A lower bound worked in full for 2H-1,2,3-triazole (C₂H₃N₃), (4e, 4o)

The model geometry is planar C2v, with these bond lengths in Å: C1–C2 1.40; C1–N3, C2–N1 1.32; N1–N2, N2–N3 1.31; C1–H1, C2–H2 1.07; N2–H3 1.01. Angles: N3–N2–N1 115°, H2–C2–N1 122°. H is the Coulomb Hamiltonian of 4 electrons in the 4 natural orbitals of a ¹A₁ CASSCF/def2-SVP solution, with 16 inner orbitals (9 a₁, 1 b₁, 6 b₂) kept full.

Orbitals (C2v labels; main atomic weights):
1 (b₁): π(C1–C2); C 2p 80%, N1/N3 2p 15%
2 (a₂): π(C–N); N1/N3 2p 76%, C 2p 23%
3 (b₁): π*(C–N, N–N); N1/N3 2p 61%, C 2p 19%
4 (a₂): π*(C–C, C–N); C 2p 77%, N1/N3 2p 23%

With E_pq = Σ_σ a†_pσ a_qσ, and leaving out the constant energy of the nuclei and inner orbitals, H = Σ h_pq E_pq + ½ Σ (pq|rs)(E_pq E_rs − δ_qr E_ps). The integrals below, rounded to whole millihartrees (mEh), define this finite model, whose lower bounds say nothing about the continuum. Those not related to them by permutation symmetry are zero.
h₁₁ = −1448, h₂₂ = −1401, h₃₃ = −1087, h₄₄ = −1069, h₁₃ = 39, h₂₄ = −5
(11|11) = 399, (22|22) = 399, (33|33) = 412, (44|44) = 426, (11|22) = 336, (11|33) = 334, (11|44) = 403, (22|33) = 395, (22|44) = 353, (33|44) = 351
(12|12) = 74, (13|13) = 61, (14|14) = 85, (23|23) = 113, (24|24) = 70, (34|34) = 84
(11|13) = −48, (11|24) = 45, (12|14) = 45, (12|23) = 60, (12|34) = −74, (13|22) = 36, (13|24) = −60, (13|33) = 42, (13|44) = −44, (14|23) = −21, (14|34) = −41, (22|24) = −43, (23|34) = −71, (24|33) = −50, (24|44) = 41

Enclose its lowest singlet energy E by a trial state and a certificate short enough to check.

Energy bounds are rounded outwards (lower ones down, upper ones up), and floors on eigenvalues and the certificate's constant are rounded down. Gaps come from the printed energies.

The determinant Φ with occupations |2200⟩ has E₀ = 2h₁₁ + 2h₂₂ + (11|11) + (22|22) + 4(11|22) − 2(12|12) = −3704. These orthogonal functions have its spin:
E₃₂²Φ/2, with coupling to Φ (23|23) = 113, lies −2h₂₂ + 2h₃₃ − (22|22) + (33|33) − 4(11|22) + 4(11|33) + 2(12|12) − 2(13|13) = 659 above it
E₃₁E₄₂Φ, with squared norm 4 and coupling to Φ 4(13|24) − 2(14|23) = −198
E₄₁²Φ/2, with coupling to Φ (14|14) = 85
E₄₂²Φ/2, with coupling to Φ (24|24) = 70
E₃₁²E₄₂²Φ/4, with coupling to Φ 0
On Φ and these, H − E₀ has the lower triangle [0; 113, 659; −198, 190, 3296; 85, 0, 190, 861; 70, 84, −92, 74, 937; 0, 85, −198, 113, 61, 1466]. The coefficients 1, −0.18, 0.07, −0.11, −0.04, 0.03 give E ≤ −3704 − 49.9411/1.0666 ≤ −3750.82. Full CI, which is numerically exact, gives E ≤ −3758.347, so the correlation energy E₀ − E is 54.347 mEh.

On 4 electrons, H is a sum over pairs of K = (h + h′)/3 + v, where h and h′ act on the pair's two electrons and v is their repulsion. A singlet has on average 3 singlet and 3 triplet pairs. Each costs at least K's lowest eigenvalue for its spin (the D condition). The normalized pair 11 has 2×(−1448)/3 + 399 = −566.3, and 12 has (−1448 − 1401)/3 + 336 ± 74. Here are K's blocks, as rounded lower triangles, each with a floor on its eigenvalues that was proved by exact elimination.
Singlet 11, 13, 22, 24, 33, 44: [−566.3; −49.5, −450.0; 74.0, 84.9, −535.0; 63.6, −95.0, −63.2, −400.3; 61.0, 77.8, 113.0, −100.4, −312.7; 85.0, −58.0, 70.0, 55.6, 84.0, −286.7] ≥ −677.2
Singlet 12, 14, 23, 34: [−539.7; 88.3, −351.0; 109.0, −134.0, −321.3; −81.0, −72.0, −122.7, −283.7] ≥ −650.4
Triplet 12, 14, 23, 34: [−687.7; −1.7, −521.0; 11.0, −14.0, −547.3; −39.0, 10.0, −19.3, −451.7] ≥ −694.4
Triplet 13, 24: [−572.0; −53.0, −540.3] ≥ −611.5
So E ≥ −3×677.2 − 3×694.4 = −4114.8, a gap of 656% of the correlation energy.

Holes give the Q condition. The full shell has the Fock elements F₁₁ = −1448 + 399 + 2×336 − 74 + 2×334 − 61 + 2×403 − 85 = 877, F₂₂ = −1401 + 399 + 2×336 − 74 + 2×395 − 113 + 2×353 − 70 = 909, F₃₃ = −1087 + 412 + 2×334 − 61 + 2×395 − 113 + 2×351 − 84 = 1227, F₄₄ = −1069 + 426 + 2×403 − 85 + 2×353 − 70 + 2×351 − 84 = 1332, F₁₃ = −2 and F₂₄ = 9, and the energy tr(h + F) = −660. Its 4 holes have −F for h and the same repulsion, and form 3 singlet and 3 triplet pairs.
Singlet 11, 13, 22, 24, 33, 44: [−185.7; −66.9, −306.3; 74.0, 84.9, −207.0; 63.6, −95.0, −65.1, −324.0; 61.0, 60.3, 113.0, −100.4, −406.0; 85.0, −58.0, 70.0, 53.7, 84.0, −462.0] ≥ −575.8
Singlet 12, 14, 23, 34: [−185.3; 87.0, −248.3; 96.7, −134.0, −204.0; −81.0, −84.3, −124.0, −418.0] ≥ −540.8
Triplet 12, 14, 23, 34: [−333.3; −3.0, −418.3; 23.3, −14.0, −430.0; −39.0, −2.3, −18.0, −586.0] ≥ −593.3
Triplet 13, 24: [−428.3; −53.0, −464.0] ≥ −502.1
So E ≥ −660 − 3×575.8 − 3×593.3 = −4167.3, a gap of 752%.

Subtracting squares first does better. Let γ_pq = ⟨E_pq⟩ and Γ_pq,rs = Σ_στ ⟨a†_pσ a†_qτ a_sτ a_rσ⟩ = Γ_qp,sr = Γ_rs,pq in a real state, so that ⟨H⟩ = Σ h_pq γ_pq + ½ Σ (pr|qs) Γ_pq,rs. ‖B‖² is ⟨B†B⟩ summed over any spin components, P†_pq = a†_p↑a†_q↓ + a†_q↑a†_p↓ (one term if p = q), and σ_pq = a†_p σ a_q with Pauli's matrices.
s₁ = ‖P†₂₂ + 0.86P†₁₁ + 0.24P†₃₃ + 0.19P†₄₄‖² = 1.8333 − 0.7396γ₁₁ − γ₂₂ − 0.0576γ₃₃ − 0.0361γ₄₄ + 0.3698Γ₁₁,₁₁ + 0.5Γ₂₂,₂₂ + 0.0288Γ₃₃,₃₃ + 0.01805Γ₄₄,₄₄ + 0.86Γ₁₁,₂₂ + 0.2064Γ₁₁,₃₃ + 0.1634Γ₁₁,₄₄ + 0.24Γ₂₂,₃₃ + 0.19Γ₂₂,₄₄ + 0.0456Γ₃₃,₄₄
s₂ = ‖E₁₂ + 0.91E₂₃ − 0.46E₄₃ + 0.21E₃₂‖² = 1.0441γ₂₂ + 1.0397γ₃₃ + Γ₁₂,₂₁ + 0.8722Γ₂₃,₃₂ + 0.2116Γ₃₄,₄₃ + 0.42Γ₁₂,₂₃ + 1.82Γ₁₃,₂₂ − 0.92Γ₁₃,₂₄ + 0.3822Γ₂₂,₃₃ − 0.8372Γ₂₃,₃₄ − 0.1932Γ₂₄,₃₃
s₃ = ‖P†₁₁ − 0.77P†₂₂ + 0.58P†₂₄ − 0.4P†₁₃‖² = 2.5857 − 1.16γ₁₁ − 0.9293γ₂₂ − 0.16γ₃₃ − 0.3364γ₄₄ + 0.8γ₁₃ + 0.8932γ₂₄ + 0.5Γ₁₁,₁₁ + 0.16Γ₁₃,₁₃ + 0.16Γ₁₃,₃₁ + 0.29645Γ₂₂,₂₂ + 0.3364Γ₂₄,₂₄ + 0.3364Γ₂₄,₄₂ − 0.8Γ₁₁,₁₃ − 0.77Γ₁₁,₂₂ + 1.16Γ₁₁,₂₄ + 0.616Γ₁₃,₂₂ − 0.464Γ₁₃,₂₄ − 0.464Γ₁₃,₄₂ − 0.8932Γ₂₂,₂₄
s₄ = ‖P†₂₃ + 0.68P†₁₂ − 0.09P†₃₄‖² = 2.941 − 0.4624γ₁₁ − 1.4624γ₂₂ − 1.0081γ₃₃ − 0.0081γ₄₄ − 1.36γ₁₃ + 0.18γ₂₄ + 0.4624Γ₁₂,₁₂ + 0.4624Γ₁₂,₂₁ + Γ₂₃,₂₃ + Γ₂₃,₃₂ + 0.0081Γ₃₄,₃₄ + 0.0081Γ₃₄,₄₃ + 1.36Γ₁₂,₂₃ + 1.36Γ₁₂,₃₂ − 0.1224Γ₁₂,₃₄ − 0.1224Γ₁₂,₄₃ − 0.18Γ₂₃,₃₄ − 0.18Γ₂₃,₄₃
s₅ = ‖P†₁₄ + 0.5P†₁₂ − 0.07P†₃₄‖² = 2.5098 − 1.25γ₁₁ − 0.25γ₂₂ − 0.0049γ₃₃ − 1.0049γ₄₄ + 0.14γ₁₃ − γ₂₄ + 0.25Γ₁₂,₁₂ + 0.25Γ₁₂,₂₁ + Γ₁₄,₁₄ + Γ₁₄,₄₁ + 0.0049Γ₃₄,₃₄ + 0.0049Γ₃₄,₄₃ + Γ₁₂,₁₄ − 0.07Γ₁₂,₃₄ + Γ₁₂,₄₁ − 0.07Γ₁₂,₄₃ − 0.14Γ₁₄,₃₄ − 0.14Γ₁₄,₄₃
s₆ = ‖E₁₃ − 0.86E₂₄ − 0.24E₄₂ + 0.2E₃₁‖² = 0.04γ₁₁ + 0.0576γ₂₂ + γ₃₃ + 0.7396γ₄₄ + 1.04Γ₁₃,₃₁ + 0.7972Γ₂₄,₄₂ + 0.4Γ₁₁,₃₃ − 0.824Γ₁₂,₃₄ − 1.816Γ₁₄,₃₂ + 0.4128Γ₂₂,₄₄
s₇ = ‖E₃₄ − 0.6E₂₁ − 0.54E₁₂ + 0.23E₄₃‖² = 0.36γ₁₁ + 0.2916γ₂₂ + 0.0529γ₃₃ + γ₄₄ + 0.6516Γ₁₂,₂₁ + 1.0529Γ₃₄,₄₃ + 0.648Γ₁₁,₂₂ − 1.4484Γ₁₃,₂₄ − 1.356Γ₁₄,₂₃ + 0.46Γ₃₃,₄₄
s₈ = ‖σ₁₄ − 0.68σ₂₃ + 0.22σ₃₂ − 0.19σ₄₁‖² = 0.1083γ₁₁ + 0.1452γ₂₂ + 1.3872γ₃₃ + 3γ₄₄ − 2.0722Γ₁₄,₁₄ − 1.0361Γ₁₄,₄₁ − 1.0216Γ₂₃,₂₃ − 0.5108Γ₂₃,₃₂ + 1.14Γ₁₁,₄₄ − 1.3968Γ₁₂,₃₄ − 0.6984Γ₁₂,₄₃ + 2.8872Γ₁₃,₂₄ + 1.4436Γ₁₃,₄₂ + 0.8976Γ₂₂,₃₃
s₉ = ‖E₁₄ + 0.79E₂₃ + 0.15E₃₂ + 0.13E₄₁‖² = 0.0169γ₁₁ + 0.0225γ₂₂ + 0.6241γ₃₃ + γ₄₄ + 1.0169Γ₁₄,₄₁ + 0.6466Γ₂₃,₃₂ + 0.26Γ₁₁,₄₄ + 0.5054Γ₁₂,₄₃ + 1.619Γ₁₃,₄₂ + 0.237Γ₂₂,₃₃
s₁₀ = ‖E₂₃ + 0.75E₄₃ − 0.6E₁₂ + 0.16E₃₂‖² = 0.3856γ₂₂ + 1.5625γ₃₃ + 0.36Γ₁₂,₂₁ + 1.0256Γ₂₃,₃₂ + 0.5625Γ₃₄,₄₃ − 0.192Γ₁₂,₂₃ − 1.2Γ₁₃,₂₂ − 0.9Γ₁₃,₂₄ + 0.32Γ₂₂,₃₃ + 1.5Γ₂₃,₃₄ + 0.24Γ₂₄,₃₃

In ⟨H⟩ − 109.7s₁ − 35s₂ − 75s₃ − 65.9s₄ − 80.9s₅ − 54s₆ − 49s₇ − 28.6s₈ − 24s₉ − 6s₁₀, these coefficients change:
constant: −1.8333×109.7 − 2.5857×75 − 2.941×65.9 − 2.5098×80.9 ≥ −791.9
γ₁₁: −1448 + 0.7396×109.7 + 1.16×75 + 0.4624×65.9 + 1.25×80.9 − 0.04×54 − 0.36×49 − 0.1083×28.6 − 0.0169×24 ≈ −1171.57
γ₂₂: −1401 + 109.7 − 1.0441×35 + 0.9293×75 + 1.4624×65.9 + 0.25×80.9 − 0.0576×54 − 0.2916×49 − 0.1452×28.6 − 0.0225×24 − 0.3856×6 ≈ −1165.95
γ₃₃: −1087 + 0.0576×109.7 − 1.0397×35 + 0.16×75 + 1.0081×65.9 + 0.0049×80.9 − 54 − 0.0529×49 − 1.3872×28.6 − 0.6241×24 − 1.5625×6 = −1158.86
γ₄₄: −1069 + 0.0361×109.7 + 0.3364×75 + 0.0081×65.9 + 1.0049×80.9 − 0.7396×54 − 49 − 3×28.6 − 24 ≈ −1156.72
γ₁₃: 78 − 0.8×75 + 1.36×65.9 − 0.14×80.9 ≈ 96.3
γ₂₄: −10 − 0.8932×75 − 0.18×65.9 + 80.9 ≈ −7.95
Γ₁₁,₁₁: 199.5 − 0.3698×109.7 − 0.5×75 ≈ 121.43
Γ₁₂,₁₂: 336 − 0.4624×65.9 − 0.25×80.9 ≈ 285.3
Γ₁₂,₂₁: 74 − 35 − 0.4624×65.9 − 0.25×80.9 − 0.6516×49 − 0.36×6 ≈ −45.79
Γ₁₃,₁₃: 334 − 0.16×75 = 322
Γ₁₃,₃₁: 61 − 0.16×75 − 1.04×54 = −7.16
Γ₁₄,₁₄: 403 − 80.9 + 2.0722×28.6 ≈ 381.36
Γ₁₄,₄₁: 85 − 80.9 + 1.0361×28.6 − 1.0169×24 ≈ 9.33
Γ₂₂,₂₂: 199.5 − 0.5×109.7 − 0.29645×75 ≈ 122.42
Γ₂₃,₂₃: 395 − 65.9 + 1.0216×28.6 ≈ 358.32
Γ₂₃,₃₂: 113 − 0.8722×35 − 65.9 + 0.5108×28.6 − 0.6466×24 − 1.0256×6 ≈ 9.51
Γ₂₄,₂₄: 353 − 0.3364×75 = 327.77
Γ₂₄,₄₂: 70 − 0.3364×75 − 0.7972×54 ≈ 1.72
Γ₃₃,₃₃: 206 − 0.0288×109.7 ≈ 202.84
Γ₃₄,₃₄: 351 − 0.0081×65.9 − 0.0049×80.9 ≈ 350.07
Γ₃₄,₄₃: 84 − 0.2116×35 − 0.0081×65.9 − 0.0049×80.9 − 1.0529×49 − 0.5625×6 ≈ 20.7
Γ₄₄,₄₄: 213 − 0.01805×109.7 ≈ 211.02
Γ₁₁,₁₃: −96 + 0.8×75 = −36
Γ₁₁,₂₂: 74 − 0.86×109.7 + 0.77×75 − 0.648×49 ≈ 5.66
Γ₁₁,₂₄: 90 − 1.16×75 = 3
Γ₁₁,₃₃: 61 − 0.2064×109.7 − 0.4×54 ≈ 16.76
Γ₁₁,₄₄: 85 − 0.1634×109.7 − 1.14×28.6 − 0.26×24 ≈ 28.23
Γ₁₂,₁₄: 90 − 80.9 = 9.1
Γ₁₂,₂₃: 120 − 0.42×35 − 1.36×65.9 + 0.192×6 ≈ 16.83
Γ₁₂,₃₂: 72 − 1.36×65.9 ≈ −17.62
Γ₁₂,₃₄: −120 + 0.1224×65.9 + 0.07×80.9 + 0.824×54 + 1.3968×28.6 ≈ −21.83
Γ₁₂,₄₁: 90 − 80.9 = 9.1
Γ₁₂,₄₃: −42 + 0.1224×65.9 + 0.07×80.9 + 0.6984×28.6 − 0.5054×24 ≈ −20.43
Γ₁₃,₂₂: 120 − 1.82×35 − 0.616×75 + 1.2×6 = 17.3
Γ₁₃,₂₄: −148 + 0.92×35 + 0.464×75 + 1.4484×49 − 2.8872×28.6 + 0.9×6 ≈ −87.2
Γ₁₃,₄₂: −42 + 0.464×75 − 1.4436×28.6 − 1.619×24 ≈ −87.34
Γ₁₄,₂₃: −148 + 1.356×49 ≈ −81.56
Γ₁₄,₃₂: −120 + 1.816×54 ≈ −21.94
Γ₁₄,₃₄: −88 + 0.14×80.9 ≈ −76.67
Γ₁₄,₄₃: −82 + 0.14×80.9 ≈ −70.67
Γ₂₂,₂₄: −86 + 0.8932×75 = −19.01
Γ₂₂,₃₃: 113 − 0.24×109.7 − 0.3822×35 − 0.8976×28.6 − 0.237×24 − 0.32×6 ≈ 40.02
Γ₂₂,₄₄: 70 − 0.19×109.7 − 0.4128×54 ≈ 26.87
Γ₂₃,₃₄: −142 + 0.8372×35 + 0.18×65.9 − 1.5×6 ≈ −109.84
Γ₂₃,₄₃: −100 + 0.18×65.9 ≈ −88.14
Γ₂₄,₃₃: −142 + 0.1932×35 − 0.24×6 ≈ −136.68
Γ₃₃,₄₄: 84 − 0.0456×109.7 − 0.46×49 ≈ 56.46
Sharing each, unrounded, among its equal moments gives new integrals, and a new K.
Singlet 11, 13, 22, 24, 33, 44: [−538.18; −2.76, −461.97; 5.66, 12.23, −532.47; 2.12, −87.27, −15.32, −444.73; 16.76, 82.09, 40.02, −96.65, −366.89; 28.23, −57.98, 26.87, 56.11, 56.46, −349.11] ≥ −542.85
Singlet 12, 14, 23, 34: [−539.66; 7.77, −385.40; 15.65, −51.75, −407.11; −21.13, −57.62, −100.31, −401.09] ≥ −542.84
Triplet 12, 14, 23, 34: [−448.09; −1.33, −404.06; 1.18, −29.81, −426.13; −0.70, 13.05, −9.52, −442.49] ≥ −448.20
Triplet 13, 24: [−447.65; 0.07, −448.18] ≥ −448.19
So E ≥ −791.9 − 3×542.85 − 3×448.20 = −3765.05, a gap of 12%, and with the short trial state −3765.05 ≤ E ≤ −3750.82.

What each square buys, with the weights optimized afresh each time:
square | E ≥ with those up to it | E ≥ with all but it
s₁ | −3988 | −3911.8
s₂ | −3944.9 | −3805.9
s₃ | −3911.9 | −3849.2
s₄ | −3885.2 | −3846.3
s₅ | −3852.6 | −3842.9
s₆ | −3810.7 | −3809.4
s₇ | −3795.7 | −3797.6
s₈ | −3776.7 | −3789.9
s₉ | −3766.4 | −3776.6
s₁₀ | −3764.9 | −3766.4

A semidefinite program over all squares of aa, a†a† and a†a (DQG) certifies −3761.44 (a gap of 5.7%, in 0.02 s). Adding T1 and T2′, the sums of two squares of cubic operators whose three-electron terms cancel, gives −3758.350 (a gap of 0.0055%, in 0.06 s).